Testing a bound from the variance for a linear-plus-quadratic potential in four dimensions

(a) A particle in four dimensions has H = −∇² + V with V = r²/4 + 4r (ħ²/2m = 1). E₀ is its lowest energy. The ground state has no node, so work among radial states. Here ∇²ψ = ψ″ + 3ψ′/r, with weight r³. The state ψ = (1 − r/2)φ with φ = r e^(−2r) has mean energy η and variance σ². Let C = η − σ²/(96/49), which is Temple's formula with the gap above φ in the Kratzer problem whose lowest state is φ. Prove or refute the claim E₀ ≥ C.
(b) As in (a), with V = r²/4 + 9r, φ = r e^(−3r) and C = η − σ²/(216/49).

Bounds are rounded outwards (lower ones down, upper ones up), energy variances are rounded up, and in the proof C is rounded towards E₀. Percentages come from the rounded numbers as printed.

(a) For ψ = (1 − r/2)φ with φ = r e^(−2r), (H − 9)ψ = (−r³/8 − 7r²/4 + 21r/2 − 20 + 14/r − 3/r²)φ. Averaging over the normalized φ², ⟨rⁿ⁺¹⟩/⟨rⁿ⟩ = (n + 6)/4, so ⟨1/r⁴⟩ = 32/15, ⟨1/r³⟩ = 16/15, ⟨1/r²⟩ = 4/5, ⟨1/r⟩ = 4/5, ⟨r⟩ = 3/2, ⟨r²⟩ = 21/8, ⟨r³⟩ = 21/4, ⟨r⁴⟩ = 189/16, ⟨r⁵⟩ = 945/32 and ⟨r⁶⟩ = 10395/128. Then
  ‖ψ‖² = ⟨r²/4 − r + 1⟩ = 21/32 − 3/2 + 1 = 5/32
  (ψ, (H − 9)ψ) = ⟨r⁴/16 + 3r³/4 − 7r² + 41r/2 − 27 + 31/(2r) − 3/r²⟩ = 189/256 + 63/16 − 147/8 + 123/4 − 27 + 62/5 − 12/5 = 13/256
  ‖(H − 9)ψ‖² = ⟨r⁶/64 + 7r⁵/16 + 7r⁴/16 − 127r³/4 + 707r²/4 − 1873r/4 + 1409/2 − 623/r + 316/r² − 84/r³ + 9/r⁴⟩ = 10395/8192 + 6615/512 + 1323/256 − 2667/16 + 14847/32 − 5619/8 + 1409/2 − 2492/5 + 1264/5 − 448/5 + 96/5 = 22635/8192
so η = 9 + (13/256)/(5/32) = 373/40 and σ² = (22635/8192)/(5/32) − (13/40)² < 17.6. Exactly, σ² = 112499/6400, so C = 373/40 − (112499/6400)/(96/49) < 0.36. Temple's inequality would need a proof that the rest of the spectrum in this sector lies above 373/40 + 96/49 = 22117/1960.

For real W(r), integrating ‖ψ′ + Wψ‖² by parts gives H = A†A + U, with A = d/dr + W and U = V + div W − W², where div W = W′ + 3W/r (it is enough to treat ψ that vanish near r = 0). As A†A ≥ 0, E₀ ≥ inf U, and a number lies under U if the difference can be written with no negative term. With W = a, U = r²/4 + 4r − a² + 3a/r, and inf U is largest near a = 1.50. For W = 2,
  div W = 6/r and W² = 4
  U = r²/4 + 4r − 4 + 6/r
  r(U − 6) = r³/4 + 4r² − 10r + 6 = (r − 1)²(r/4 + 47/16) + (25/16)(r − 7/5)² ≥ 0
so E₀ ≥ 6. That exceeds C, so the claim is true here.

Upper bound. The mean energy of any trial state is at least E₀. The state ψ = e^(−a²r²/2) has ⟨rⁿ⁺²⟩/⟨rⁿ⟩ = (n + 4)/(2a²) and ⟨r⟩ = 3√π/(4a), and kinetic energy 2a². So ⟨H⟩ = 2a² + 1/(2a²) + 3√π/a, which has a minimum near a = 1.16, and a = 6/5 gives E₀ ≤ 72/25 + 25/72 + 5√π/2 < 7.66.

So 6.00 ≤ E₀ ≤ 7.66, a gap of 22% of the zero-point energy. Numerically (uncertified) E₀ ≈ 7.633. On the same scale the lower bound misses it by 21%, and the upper by 0.35%. C ≈ 0.353 lies below the numerical E₀ by 95% of that scale. The next level in this sector is near 12.3, against η ≈ 9.33.

(b) For ψ = (1 − r/2)φ with φ = r e^(−3r), (H − 13)ψ = (−r³/8 − 17r²/4 + 20r − 65/2 + 19/r − 3/r²)φ. Averaging over the normalized φ², ⟨rⁿ⁺¹⟩/⟨rⁿ⟩ = (n + 6)/6, so ⟨1/r⁴⟩ = 54/5, ⟨1/r³⟩ = 18/5, ⟨1/r²⟩ = 9/5, ⟨1/r⟩ = 6/5, ⟨r⟩ = 1, ⟨r²⟩ = 7/6, ⟨r³⟩ = 14/9, ⟨r⁴⟩ = 7/3, ⟨r⁵⟩ = 35/9 and ⟨r⁶⟩ = 385/54. Then
  ‖ψ‖² = ⟨r²/4 − r + 1⟩ = 7/24 − 1 + 1 = 7/24
  (ψ, (H − 13)ψ) = ⟨r⁴/16 + 2r³ − 57r²/4 + 145r/4 − 42 + 41/(2r) − 3/r²⟩ = 7/48 + 28/9 − 133/8 + 145/4 − 42 + 123/5 − 27/5 = 59/720
  ‖(H − 13)ψ‖² = ⟨r⁶/64 + 17r⁵/16 + 209r⁴/16 − 1295r³/8 + 1343r²/2 − 5843r/4 + 7367/4 − 1355/r + 556/r² − 114/r³ + 9/r⁴⟩ = 385/3456 + 595/144 + 1463/48 − 9065/36 + 9401/12 − 5843/4 + 7367/4 − 1626 + 5004/5 − 2052/5 + 486/5 = 154373/17280
so η = 13 + (59/720)/(7/24) = 2789/210 and σ² = (154373/17280)/(7/24) − (59/210)² < 30.6. Exactly, σ² = 1796377/58800, so C = 2789/210 − (1796377/58800)/(216/49) < 6.36. Temple's inequality would need a proof that the rest of the spectrum in this sector lies above 2789/210 + 216/49 = 26003/1470.

With W = a, U = r²/4 + 9r − a² + 3a/r, and inf U is largest near a = 1.92. For W = 2,
  div W = 6/r and W² = 4
  U = r²/4 + 9r − 4 + 6/r
  r(U − 65/6) = r³/4 + 9r² − 89r/6 + 6 = (r − 4/5)²(r/4 + 75/8) + r²/40 + r/150 ≥ 0
so E₀ ≥ 65/6 > 10.83. That exceeds C, so the claim is true here. From above, E₀ ≤ η.

So 10.83 ≤ E₀ ≤ 13.29, a gap of 19% of the zero-point energy. Numerically (uncertified) E₀ ≈ 12.666. On the same scale the lower bound misses it by 14%, and the upper by 4.9%. C ≈ 6.350 lies below the numerical E₀ by 50% of that scale. The next level in this sector is near 20.0, against η ≈ 13.3.